Six strictly correlated electrons in an exponential cloud with a power-law core

In continuous three-dimensional space, six electrons have a density ρ that is the sum of a part ∝ (1 + r²/4)⁻⁵, holding 1.5, and a part ∝ exp(−2r/3), holding 4.5. Pairs at distance d repel with w = 1/d. V is the least mean repulsion of any plan, a joint distribution of the 6 positions with density ρ.

Bounds on V and on integrals are rounded outwards (lower ones down, upper ones up), and percentages come from the printed numbers unless stated otherwise. The tangent's constant term is rounded down.

For a closed-form bound, project each position stereographically to a unit vector X in four dimensions, with r = 2.6 on the equator. Then 1/d = cc′/|X − X′| for c² = 5.2/(6.76 + r²). By its tangent in |X − X′|² near 1.55², 1/|X − X′| is at least 0.6991 + 0.2685 X·X′. The pair sums are squares of Σc and ΣcX less self-terms, and a mean square is at least the squared mean. With ∫ρc ≥ 3.369, ∫ρc² ≤ 2.126 and |∫ρcX| ≥ 0.39, this gives V ≥ ½[0.6991(3.369² − 2.126) + 0.2685(0.39² − 2.126)] ≥ 2.95.

Upper bounds. The mean number N(r) within r is 1, 2, … at r = 1.24, 2.06, 3.11, 4.37, 6.17. Cut ρ into 2400 thin shells of equal weight, deal them into 400 equally likely configurations, optimize each one's angles and rotate it at random. Placing electrons at N(r) = t, 1 + t, 2 + t, … for 0 < t < 1 gives V ≤ 3.0444, the zigzag t, 2 − t, 2 + t, 4 − t, 4 + t, … gives 3.0049, and annealing the deal gives 3.0012 (3 s).

Lower bounds. Suppose w ≥ g = u(r) + u(r′) + Σ_{l≤L} K_l(r, r′) P_l(cos θ) at all radii and mutual angles θ, where each kernel K_l is positive semidefinite. Summed over all pairs and self-pairs, its term is a sum of squared multipole moments, which average at least those of ρ (zero for l > 0). So V ≥ 5∫ρu + ½∬ρρK₀ − ½Σ∫ρK_l(r, r). A semidefinite program finds g in 18 radial splines, and interval arithmetic checks it everywhere, lowering it slightly where needed. Gaps to the best plan are relative to its repulsion:
L | unknowns | V ≥ | gap | time | g at r = r′ = 3.1
0 | 171 | 2.5363 | 15% | 3 s | 0.161
1 | 342 | 2.9835 | 0.59% | 7 s | 0.223 + 0.076 cos θ
2 | 513 | 2.9960 | 0.17% | 9 s | 0.234 + 0.092 cos θ + 0.018 P₂
3 | 684 | 2.9961 | 0.17% | 7 s | 0.234 + 0.092 cos θ + 0.018 P₂
4 | 855 | no gain | 0.17% | 6 s | 0.234 + 0.092 cos θ + 0.018 P₂
Terms of g under 0.0005 in size are left out.

So 2.9961 ≤ V ≤ 3.0012. What follows is uncertified. In the best plan, multipole fluctuations account for 23% of the unrounded gap (l = 1) and 14% (l = 2). The rest is any other l, w − g on the plan's pairs, and discretization.

The bound's derivative approximates the Kantorovich potential v = δV/δρ; a trap −v would balance the repulsion. The last three columns are averages over the best plan, for an electron at r and for the count within r:
r | N(r) | ρ | v − v(9.7) | r² × outward force | distance to nearest neighbour | count's variance
0.59 | 0.20 | 0.20 | 1.29 | 0.06 | 2.4 | 0.16
0.95 | 0.60 | 0.12 | 1.21 | 0.21 | 2.3 | 0.24
1.3 | 1.08 | 0.064 | 1.12 | 0.44 | 2.3 | 0.13
1.8 | 1.71 | 0.028 | 0.981 | 0.87 | 2.4 | 0.24
2.3 | 2.25 | 0.015 | 0.849 | 1.33 | 2.7 | 0.37
2.8 | 2.73 | 0.0093 | 0.730 | 1.76 | 3.0 | 0.21
3.4 | 3.25 | 0.0058 | 0.606 | 2.22 | 3.4 | 0.21
4.1 | 3.81 | 0.0035 | 0.484 | 2.65 | 4.1 | 0.39
4.9 | 4.35 | 0.0020 | 0.372 | 3.04 | 4.5 | 0.43
5.9 | 4.88 | 0.0010 | 0.260 | 3.47 | 5.1 | 0.10
7.4 | 5.41 | 0.00038 | 0.134 | 4.07 | 6.2 | 0.24
9.7 | 5.80 | 8.2×10⁻⁵ | 0 | 4.50 | 8.3 | 0.16

How closely the rounded series for g follow w at r = r′ = 3.1:
θ | w | L = 1 | L = 2 | L = 4
15° | 1.236 | 0.296 | 0.339 | 0.339
30° | 0.623 | 0.289 | 0.325 | 0.325
45° | 0.421 | 0.277 | 0.304 | 0.304
60° | 0.323 | 0.261 | 0.278 | 0.278
75° | 0.265 | 0.243 | 0.251 | 0.251
90° | 0.228 | 0.223 | 0.225 | 0.225
105° | 0.203 | 0.203 | 0.203 | 0.203
120° | 0.186 | 0.185 | 0.186 | 0.186
150° | 0.167 | 0.157 | 0.166 | 0.166
180° | 0.161 | 0.147 | 0.160 | 0.160

Each program's dual is a relaxed pair distribution. In any plan 6 + 2⟨Σ_{i<j} P_l(cos θ)⟩ is a mean square, but these distributions need to keep it nonnegative only for l ≤ L:
l | L = 1 | L = 2 | L = 4 | plan
1 | 0.5 | 0.3 | 0.3 | 0.2
2 | −4 | 2.0 | 1.9 | 2.5
3 | 11 | 8 | 7 | 10
4 | 11 | 12 | 12 | 9
5 | 1.6 | 2.3 | 0.5 | 1.6
6 | 6 | 10 | 10 | 9

Some of the plan's configurations, as radii and angles from the outermost, with their repulsion before rounding:
11 at 0°, 4.3 at 142°, 3.4 at 104°, 2.4 at 59°, 2.3 at 57°, 0.46 at 176°: repulsion 2.94
8.9 at 0°, 4.6 at 122°, 3.8 at 111°, 2.6 at 79°, 1.7 at 33°, 0.70 at 175°: repulsion 2.99
6.2 at 0°, 6.0 at 101°, 4.1 at 158°, 2.1 at 78°, 1.9 at 72°, 0.87 at 106°: repulsion 3.04
7.5 at 0°, 5.5 at 112°, 3.6 at 107°, 2.7 at 90°, 1.3 at 19°, 1.0 at 161°: repulsion 3.02
7.1 at 0°, 5.7 at 108°, 3.7 at 104°, 2.6 at 91°, 1.2 at 160°, 1.2 at 18°: repulsion 3.03